Bound states of a waveguide junction with four leads

· · A · B → · ·
· C D E F · · ·
· · · G H I J →
· K L M N O P ·
← Q · R · S T U
· · · · · · · ↓

A to U are unit squares. Each arrow continues its row or column to infinity. With hard walls, bound the eigenvalues λₙ of −∇² below the continuum.

Bounds are rounded outwards (lower ones down, upper ones up). Gaps and binding energies come from the printed numbers.

The leads are 1 wide, so the continuum's edge is π² = 9.869604. Hersch's method gives each shared border its own number p, and adds p∫ψ² over that border to the energy on one side and −p∫ψ² on the other, which changes nothing in total. Each piece then separates into intervals with these Robin coefficients at their ends (∞ at walls), and λ₁ is at least the lowest piece's level. The table gives each interval's two coefficients and its ground state, with rounded constants and coordinates measured within the piece, and adds up the exact levels, each rounded down.

piece | x ends: ground state | y ends: ground state | level ≥
A | (∞, ∞): sin(πx) | (−2.8, ∞): sinh(2.78(1−y)) | 9.86 − 7.72 = 2.14
B | (∞, 2.81): sin(2.43x) | (−2, ∞): sinh(1.92(1−y)) | 5.89 − 3.67 = 2.22
C | (∞, −2.8): sinh(2.78x) | (∞, ∞): sin(πy) | −7.72 + 9.86 = 2.14
D | (2.8, −2): sinh(1.99x + 0.89) | (∞, 2.8): sin(2.43y) | −3.95 + 5.89 = 1.94
E | (2, −0.6): sin(0.369x + 0.18) | (−0.3, ∞): sin(1.35(1−y)) | 0.13 + 1.82 = 1.95
F | (0.6, ∞): sin(1.88(1−x)) | (−1.3, 2): sinh(1.25(1−y) + 0.73) | 3.53 − 1.57 = 1.96
G | (∞, −0.4): sin(1.26x) | (0.2, 0.3): cos(0.691y − 0.28) | 1.59 + 0.47 = 2.06
H | (0.4, 0.5): cos(0.914x − 0.41) | (0.2, 1.3): cos(1.07y − 0.19) | 0.83 + 1.14 = 1.97
I | (−0.5, 0.7): sinh(0.375(1−x) + 0.60) | (−0.2, ∞): sin(1.43(1−y)) | −0.15 + 2.05 = 1.90
J | (−0.7, 2.81): sin(0.289(1−x) + 0.10) | (−0.3, ∞): sin(1.35(1−y)) | 0.08 + 1.82 = 1.90
K | (∞, −1.9): sinh(1.80x) | (2, ∞): sin(2.29(1−y)) | −3.24 + 5.23 = 1.99
L | (1.9, −2.8): cosh(2.80x + 0.82) | (∞, ∞): sin(πy) | −7.87 + 9.86 = 1.99
M | (2.8, −0.3): sin(0.938x + 0.32) | (2.8, −0.2): sin(1.03y + 0.35) | 0.87 + 1.05 = 1.92
N | (0.3, −0.3): exp(0.3x) | (∞, −0.2): sin(1.43y) | −0.09 + 2.05 = 1.96
O | (0.3, 0.5): cos(0.861x − 0.34) | (1.4, 0.2): cos(1.09y − 0.91) | 0.74 + 1.18 = 1.92
P | (−0.5, ∞): sin(1.17(1−x)) | (0.4, 0.3): cos(0.812y − 0.46) | 1.35 + 0.65 = 2.00
Q | (2.81, ∞): sin(2.43(1−x)) | (∞, −2): sinh(1.92y) | 5.89 − 3.67 = 2.22
R | (∞, ∞): sin(πx) | (∞, −2.8): sinh(2.78y) | 9.86 − 7.72 = 2.14
S | (∞, 0.5): sin(1.84x) | (∞, −1.4): sinh(1.14y) | 3.37 − 1.31 = 2.06
T | (−0.5, 2): sin(0.575(1−x) + 0.28) | (∞, −0.4): sin(1.26y) | 0.33 + 1.59 = 1.92
U | (−2, ∞): sinh(1.92(1−x)) | (2.81, ∞): sin(2.43(1−y)) | −3.67 + 5.89 = 2.22

The leads at B, J, Q and U, with p = −2.81, have π² − 2.81² ≥ 1.97. So λ₁ ≥ 1.90.

Cutting off a lead 1.5 widths down with a Robin wall of coefficient κ leaves a tail that costs at least its threshold minus κ². So λₙ is at least the smaller of that and the cut region's n-th level, which finite elements bound by Lehmann–Goerisch. The same functions, with tails that decay at the rate κ, give upper bounds. Binding is the edge minus the upper bound.

n | κ | lower | upper | binding/edge | gap/binding
1 | 2.771 | 2.18636 | 2.18639 | 77.8% | 0.00039%
2 | 2.571 | 3.25773 | 3.25775 | 67.0% | 0.00030%
3 | 2.122 | 5.36468 | 5.36489 | 45.6% | 0.0047%
4 | 2.016 | 5.80199 | 5.80210 | 41.2% | 0.0027%
5 | 1.745 | 6.82131 | 6.82145 | 30.9% | 0.0046%
6 | 1.381 | 7.96146 | 7.96165 | 19.3% | 0.010%
7 | 1.178 | 8.47924 | 8.47951 | 14.1% | 0.019%
8 | 1.082 | 8.69818 | 8.69850 | 11.9% | 0.027%
9 | 0.9108 | 9.03918 | 9.03967 | 8.41% | 0.059%
10 | 0.3447 | 9.75057 | 9.75069 | 1.20% | 0.10%

Neumann cuts at the arrows' tails leave level 11 at or above 10.27, so exactly ten levels lie below the edge. The maps give the trial probabilities in percent (uncertified), with the sign of ψ, or ± where both signs matter.

n = 1, with under 1% in the leads:
 · <1  · <1  ·  ·  ·
<1 <1  2  3  ·  ·  ·
 ·  ·  8 22 13  3  ·
<1 <1  5 14 19  7  ·
<1  · <1  ·  2  2 <1

n = 2, with under 1% in the leads:
  ·  <1   ·  <1   ·   ·   ·
 <1  <1  −6  −5   ·   ·   ·
  ·   · −13 −13  +5  +6   ·
 <1  <1  −6  −3 +17 +15   ·
 <1   ·  <1   ·  +5  +6  <1

n = 3, with under 1% in the leads:
  ·  <1   ·  +1   ·   ·   ·
 <1  +2 +21 +17   ·   ·   ·
  ·   ·  ±7  ±7  −3  <1   ·
 <1  −1  −9 −13  ±4  +5   ·
 <1   ·  −1   ·  +3  +6  <1

n = 4, with under 1% in the leads:
  ·  <1   ·  <1   ·   ·   ·
 <1  <1  −1  −2   ·   ·   ·
  ·   ·  +5  ±5 −15  −5   ·
 <1  +2 +21  ±3  ±6  ±6   ·
 <1   ·  +2   ·  +9 +17  +1

n = 5, with 3% in the leads:
  ·  <1   ·  <1   ·   ·   ·
 <1  +1  +1  <1   ·   ·   ·
  ·   ·  +4  −7  ±6 +28   ·
 <1  +2 +14  −6  ±8 +10   ·
 <1   ·  +2   ·  −5  −3  <1

n = 6, with 1% in the leads:
  · +10   ·  −1   ·   ·   ·
 +6 +51 +12  −3   ·   ·   ·
  ·   ·  ±1  −4  <1  −2   ·
 <1  <1  <1  +1  +4  −1   ·
 <1   ·  <1   ·  <1  −2  −1

n = 7, with 11% in the leads:
  ·  <1   ·  +5   ·   ·   ·
 <1  −1  ±1  +5   ·   ·   ·
  ·   ·  −2  −2  <1  −1   ·
+27 +10  +2  ±1  +2  −1   ·
+26   ·  +1   ·  <1  −1  −1

n = 8, with 13% in the leads:
  ·  +1   · −10   ·   ·   ·
 <1  +2  −1  −8   ·   ·   ·
  ·   ·  +1  +6  +1  +1   ·
 +9  ±1  −5  ±1  −7  ±1   ·
+12   ·  −1   ·  −1  +8 +10

n = 9, with 18% in the leads:
  ·  +1   · +17   ·   ·   ·
 +1  +4  ±1  +8   ·   ·   ·
  ·   ·  −8  ±2  +2  <1   ·
 <1  <1  +3  +1  −4  ±1   ·
 −1   ·  +1   ·  −2  +8 +17

n = 10, with 40% in the leads:
 · −1  · −6  ·  ·  ·
−1 −3 +4 ±1  ·  ·  ·
 ·  · ±2 −4 +5 −5  ·
<1 +3 ±5 −4 +4 −2  ·
−1  · +1  · <1 ±1 +7